Blume–Emery–Griffiths model on the hexagonal diamond lattice, with J₁, J₁′, J₂, K₁, h and D

The infinite hexagonal diamond lattice has sites (1,0,−1), (0,0,0), (0,0,3), (1,0,4), repeated with periods (1,1,0), (−1,2,0) and (0,0,8), with metric R² = 8x² + 8xy + 8y² + z². Each site has a spin S = 0 or ±1, and H = Σ J SᵢSⱼ + Σ K Sᵢ²Sⱼ² + Σ D Sᵢ² − Σ h Sᵢ, counting each pair once, with couplings labelled by symmetry class.

class | R² | example | pairs per site
1 | 9 | (1,0,−1) to (0,0,0), Δz = ±1 | 3/2
1′ | 9 | (0,0,0) to (0,0,3), Δz = ±3 | 1/2
2 | 24 | (0,0,0) to (1,1,0), Δz = 0 | 3

Bound the ground-state energy per site, E₀, for (J₁, J₁′, J₂, K₁, h, D) = (12, 3, 3, 10, 17, 10), (12, 13, 2, 11, 6, −3) and (3, 3, 1, 1, 17, 1).

With spatial averages M = ⟨S⟩, Q = ⟨S²⟩, C = ⟨SᵢSⱼ⟩ and X = ⟨Sᵢ²Sⱼ²⟩, the energy per site is E = (3/2)J₁C₁ + (1/2)J₁′C₁′ + 3J₂C₂ + (3/2)K₁X₁ − hM + DQ. An inequality that holds in every state of a small cluster can be averaged over all the cluster's symmetry images. That makes it a linear constraint on these moments in any configuration, periodic or not. Below, a, b, c, … are the values on a cluster's sites, in order, and brackets give the classes of their pairs. Each step adds a constraint that the last optimum violates, and minimizes E again. The steps were picked from a wider search, with the final certificate known.

For (12, 3, 3, 10, 17, 10), E = −17M + 10Q + 18C₁ + (3/2)C₁′ + 9C₂ + 15X₁. Term by term, E ≥ −91/2 at the moments (M, Q, C₁, C₁′, C₂, X₁) = (1, 0, −1, −1, −1, 0).
On the site a (0,0,0), the integer N = a has ⟨N⟩ = M and ⟨N²⟩ = Q, so N(N−1) ≥ 0 gives L₁ = −M + Q ≥ 0. It was −1 at the last optimum; now linear programming gives E ≥ −71/2 at (1, 1, −1, −1, −1, 0).
On (1,0,−1), (0,0,0) [in class 1], (a+b)(a+b−1) ≥ 0 gives L₂ = −M + Q + C₁ ≥ 0. It was −1; now E ≥ −37/2 at (0, 1, −1, −1, −1, 0).
On the sites of L₂, −a² − b² + a²b² ≥ −1 in all 3² states, so L₃ = 1 − 2Q + X₁ ≥ 0. It was −1; now E ≥ −15 at (−1/2, 1/2, −1, −1, −1, 0).
On the sites of L₂, ab + a²b² ≥ 0 in all 3² states, so L₄ = C₁ + X₁ ≥ 0. It was −1; now E ≥ −14 at (1/2, 1/2, 0, −1, −1, 0).
On (0,0,0), (1,1,0) [in class 2], (a+b)(a+b−1) ≥ 0 gives L₅ = −M + Q + C₂ ≥ 0. It was −1; now E ≥ −5 at (1/2, 1/2, 0, −1, 0, 0).
On (0,0,0), (0,0,3) [in class 1′], (a+b)(a+b−1) ≥ 0 gives L₆ = −M + Q + C₁′ ≥ 0. It was −1; now E ≥ −7/2 at (1/2, 1/2, 0, 0, 0, 0).
On the equilateral triangle a (2,−1,0), b (0,0,0), c (1,1,0) [all pairs in class 2], (a+b+c−1)(a+b+c−2) ≥ 0 gives L₇ = 2 − 9M + 3Q + 6C₂ ≥ 0. It was −1; now E ≥ −7/3 at (1/3, 1/3, 0, 0, 0, 0).
On the tetrahedron a (1,0,−1), b (2,−1,0), c (0,0,0), d (1,1,0) [ab, ac, ad in class 1; bc, bd, cd in 2], N = a+b+c+d has ⟨N⟩ = 4M and ⟨N²⟩ = 4Q + 6C₁ + 6C₂, so (N−1)(N−2) ≥ 0 gives L₈ = 1 − 6M + 2Q + 3C₁ + 3C₂ ≥ 0. It was −1/3; now E ≥ −7/4 at (1/4, 1/4, 0, 0, 0, 0).
The certificate is E + 7/4 = (5/4)L₁ + (51/4)L₄ + (15/4)L₅ + (3/2)L₆ + (7/4)L₈ + (9/4)X₁, in which no term is negative. From above, a search of periodic cells suggests S = +1 at (0,2,−1), (0,0,0), (3,0,3), (1,0,4); otherwise S = 0, with periods (0,0,8), (2,2,0), (−2,4,0) (16-site cell). Per cell SᵢSⱼ sums to 0 over 24, 0 over 8 and 0 over 48 pairs, which matches the optimum, so E₀ = −7/4.
Relative to the ordering energy (a uniformly random configuration’s energy minus this one’s), 40/3 + 7/4 = 181/12, the gap went 290%, 224%, 111%, 88%, 81%, 22%, 12%, 3.9%, 0, and dropping one constraint reopens it to 76% (L₄), 8.3% (L₅), 9.9% (L₆) or 3.9% (L₈). Dropping just L₁ costs nothing. For general couplings the multipliers are (h + 3D − 2J₁′ − 12J₂)/4 on L₁, (6J₁ − 3h + 3D)/4 on L₄, (12J₂ − 3h + 3D)/4 on L₅, J₁′/2 on L₆, (h − D)/4 on L₈ and (6K₁ + 3h − 6J₁ − 3D)/4 on X₁. Varying J₁′ alone, the proof holds for 0 ≤ J₁′ ≤ 11/2. Below 0 the structure is beaten by S = +1 at (0,2,−1), (0,0,0), (0,0,3), (0,2,4); otherwise S = 0, with periods (0,0,8), (2,2,0), (−2,4,0) (16-site cell), with moments (1/4, 1/4, 0, 1/4, 0, 0).

For (12, 13, 2, 11, 6, −3), E = −6M − 3Q + 18C₁ + (13/2)C₁′ + 6C₂ + (33/2)X₁. With L₁ to L₈, E ≥ −14 at (−1/2, 1, −1, −1, −1, 1).
On the sites of L₇, (a+b+c)(a+b+c−1) ≥ 0 gives L₉ = −M + Q + 2C₂ ≥ 0. It was −1/2; now E ≥ −13 at (−1/3, 1, −1, −1, −2/3, 1).
On (1,0,−1), (0,0,0), (1,1,0) [ab, ac in 1; bc in 2], (a+b+c)(a+b+c−1) ≥ 0 gives L₁₀ = −3M + 3Q + 4C₁ + 2C₂ ≥ 0. It was −4/3; now E ≥ −11 at (−1/4, 3/4, −1/2, −1, −1/2, 1/2).
On the sites of L₆, (a+b)(a+b+1) ≥ 0 gives L₁₁ = M + Q + C₁′ ≥ 0. It was −1/2; now E ≥ −53/6 at (0, 2/3, −1/3, −2/3, −1/3, 1/3).
On the sites of L₈, 3ab + 3ac + 3ad + 2bc + 2bd + 2cd + a²b² + a²c² + a²d² ≥ −2 in all 3⁴ states, so L₁₂ = 2 + 9C₁ + 6C₂ + 3X₁ ≥ 0. It was −2; now E ≥ −7 at (0, 1, −1, −1, 2/3, 1).
On the sites of L₁₀, 2a² + b² + c² + 2ab + 2ac + 2bc − a²b² − a²c² ≥ 0 in all 3³ states, so L₁₃ = 2Q + 2C₁ + C₂ − X₁ ≥ 0. It was −1/3; now E ≥ −83/12 at (0, 5/6, −2/3, −5/6, 1/3, 2/3).
On the sites of L₈, 2a² + 2ab + 2ac + 2ad + bc + bd + cd ≥ −1 in all 3⁴ states, so L₁₄ = 1 + 2Q + 6C₁ + 3C₂ ≥ 0. It was −1/3; now E ≥ −55/8 at (0, 3/4, −1/2, −3/4, 1/6, 1/2).
The certificate is E + 55/8 = (39/8)L₃ + (141/16)L₄ + (25/4)L₆ + (1/4)L₁₁ + (15/16)L₁₂ + (1/8)L₁₄. Take S = 0 at (−2,0,−1), (0,2,−1), (0,0,0), (3,0,0), (0,0,3), (3,0,3), (−2,0,4), (0,2,4); S = −1 at (0,−1,−1), (4,0,−1), (−1,1,−1), (1,1,0), (2,2,0), (0,3,0), (0,−3,3), (1,−2,3), (4,1,3), (1,0,4), (2,1,4), (1,3,4); otherwise S = +1, with periods (0,0,8), (−2,4,0), (5,2,0) (32-site cell). Per cell SᵢSⱼ sums to −24 over 48, −12 over 16 and 16 over 96 pairs, which matches the optimum, so E₀ = −55/8.
Relative to the ordering energy, 16/3 + 55/8 = 293/24, the gap went 58%, 50%, 34%, 16%, 1.0%, 0.34%, 0, and dropping one constraint reopens it to 38% (L₃), 36% (L₄), 24% (L₆), 1.0% (L₁₁), 8.7% (L₁₂) or 0.34% (L₁₄). For general couplings the multipliers are (6J₁ + 3J₁′ − 12J₂ − 6K₁ − 6D)/8 on L₃, (6J₁ − 3J₁′ − 36J₂ + 18K₁ + 6D)/16 on L₄, (J₁′ + 2h)/4 on L₆, (J₁′ − 2h)/4 on L₁₁, (20J₂ + 6K₁ + 2D − 6J₁ − J₁′)/16 on L₁₂ and (6J₁ + J₁′ − 12J₂ − 6K₁ − 2D)/8 on L₁₄. Varying J₂ alone, the proof holds for 5/4 ≤ J₂ ≤ 25/12. Below 5/4 the structure is beaten by S = −1 where z ≡ 1 mod 2; otherwise S = +1 (4-site cell), with moments (0, 1, −1, −1, 1, 1). Above 25/12 it is beaten by S = −1 where 2x − 2y + 9z ≡ 0, 14, 15, 17 mod 18; S = +1 for 5, 6, 8, 9; otherwise S = 0 (12-site cell), with moments (0, 2/3, −1/3, −2/3, 0, 1/3).

For (3, 3, 1, 1, 17, 1), E = −17M + Q + (9/2)C₁ + (3/2)C₁′ + 3C₂ + (3/2)X₁. With L₁ to L₁₄, E ≥ −23/2 at (1, 1, 0, 0, 1, 1).
On the sites of L₂, (a+b−1)(a+b−2) ≥ 0 gives L₁₅ = 1 − 3M + Q + C₁ ≥ 0. It was −1; now E ≥ −26/3 at (11/15, 1, 1/5, −4/15, 4/15, 1).
On the sites of L₆, (a+b−1)(a+b−2) ≥ 0 gives L₁₆ = 1 − 3M + Q + C₁′ ≥ 0. It was −7/15; now E ≥ −239/30 at (11/15, 1, 1/5, 1/5, 4/15, 1).
On the sites of L₆, −a − b + ab ≥ −1 in all 3² states, so L₁₇ = 1 − 2M + C₁′ ≥ 0. It was −4/15; now E ≥ −227/30 at (11/15, 1, 1/5, 7/15, 4/15, 1).
On the sites of L₈, N = a+b+c+d has ⟨N⟩ = 4M and ⟨N²⟩ = 4Q + 6C₁ + 6C₂, so (N−2)(N−3) ≥ 0 gives L₁₈ = 3 − 10M + 2Q + 3C₁ + 3C₂ ≥ 0. It was −14/15; now E ≥ −7 at (1/2, 1/2, 0, 0, 1/3, 0).
On a (1,0,−1), b (0,0,0), c (0,0,3), d (1,0,4) [ab, cd in 1; bc in 1′; ac, bd in a further class 2′, with R² = 24; ad in a further class 3, with R² = 25], N = a+b+c+d has ⟨N⟩ = 4M and ⟨N²⟩ = 4Q + 4C₁ + 2C₁′ + 4C₂′ + 2C₃, so (N−2)(N−3) ≥ 0 gives 3 − 10M + 2Q + 2C₁ + C₁′ + 2C₂′ + C₃ ≥ 0. On a (1,0,−1), b (2,−1,0), c (0,0,0), d (1,1,0), e (1,0,4) [ab, ac, ad in 1; bc, bd, cd in 2; be, ce, de in 2′; ae in 3], N = a+b+c+d−e has ⟨N⟩ = 3M and ⟨N²⟩ = 5Q + 6C₁ + 6C₂ − 6C₂′ − 2C₃, so (N−1)(N−2) ≥ 0 gives 2 − 9M + 5Q + 6C₁ + 6C₂ − 6C₂′ − 2C₃ ≥ 0. On a (1,0,−1), b (2,−1,0), c (0,0,0), d (1,1,0), e (1,0,4) [ab, ac, ad in 1; bc, bd, cd in 2; be, ce, de in 2′; ae in 3], N = 2a+b+c+d−e has ⟨N⟩ = 4M and ⟨N²⟩ = 8Q + 12C₁ + 6C₂ − 6C₂′ − 4C₃, so (N−2)(N−3) ≥ 0 gives 3 − 10M + 4Q + 6C₁ + 3C₂ − 3C₂′ − 2C₃ ≥ 0. Adding these three with weights 6, 1 and 2 cancels C₂′ and C₃ and leaves L₁₉ = 26 − 89M + 25Q + 30C₁ + 6C₁′ + 12C₂ ≥ 0. It was −2; now E ≥ −55/8 at (5/8, 5/8, 1/4, 1/4, 5/12, 1/4).
The certificate is E + 55/8 = (9/16)L₁ + (3/2)L₃ + (3/8)L₁₅ + (9/8)L₁₇ + (3/4)L₁₈ + (1/16)L₁₉. Take S = 0 at (0,2,−1), (0,5,−1), (1,6,−1), (0,0,0), (3,0,0), (4,1,0), (0,3,3), (1,4,3), (1,7,3), (1,0,4), (2,1,4), (5,1,4); otherwise S = +1, with periods (1,1,8), (−1,−1,8), (6,−6,0) (32-site cell). Per cell SᵢSⱼ sums to 12 over 48, 4 over 16 and 40 over 96 pairs, which matches the optimum, so E₀ = −55/8.
Relative to the ordering energy, 4/3 + 55/8 = 197/24, the gap went 56%, 22%, 13%, 8.4%, 1.5%, 0, and dropping one constraint reopens it to 16% (L₃), 1.5% (L₁₅), 2.0% (L₁₇), 4.9% (L₁₈) or 1.5% (L₁₉). Dropping just L₁ costs nothing. As M = 5/8 + (1/16)L₁ − (9/8)L₁₅ − (3/8)L₁₇ − (1/4)L₁₈ + (1/16)L₁₉, any configuration within ε of E₀ has 5/8 − 3ε ≤ M ≤ 5/8 + ε.

The searches whose results were kept took 0.7 s.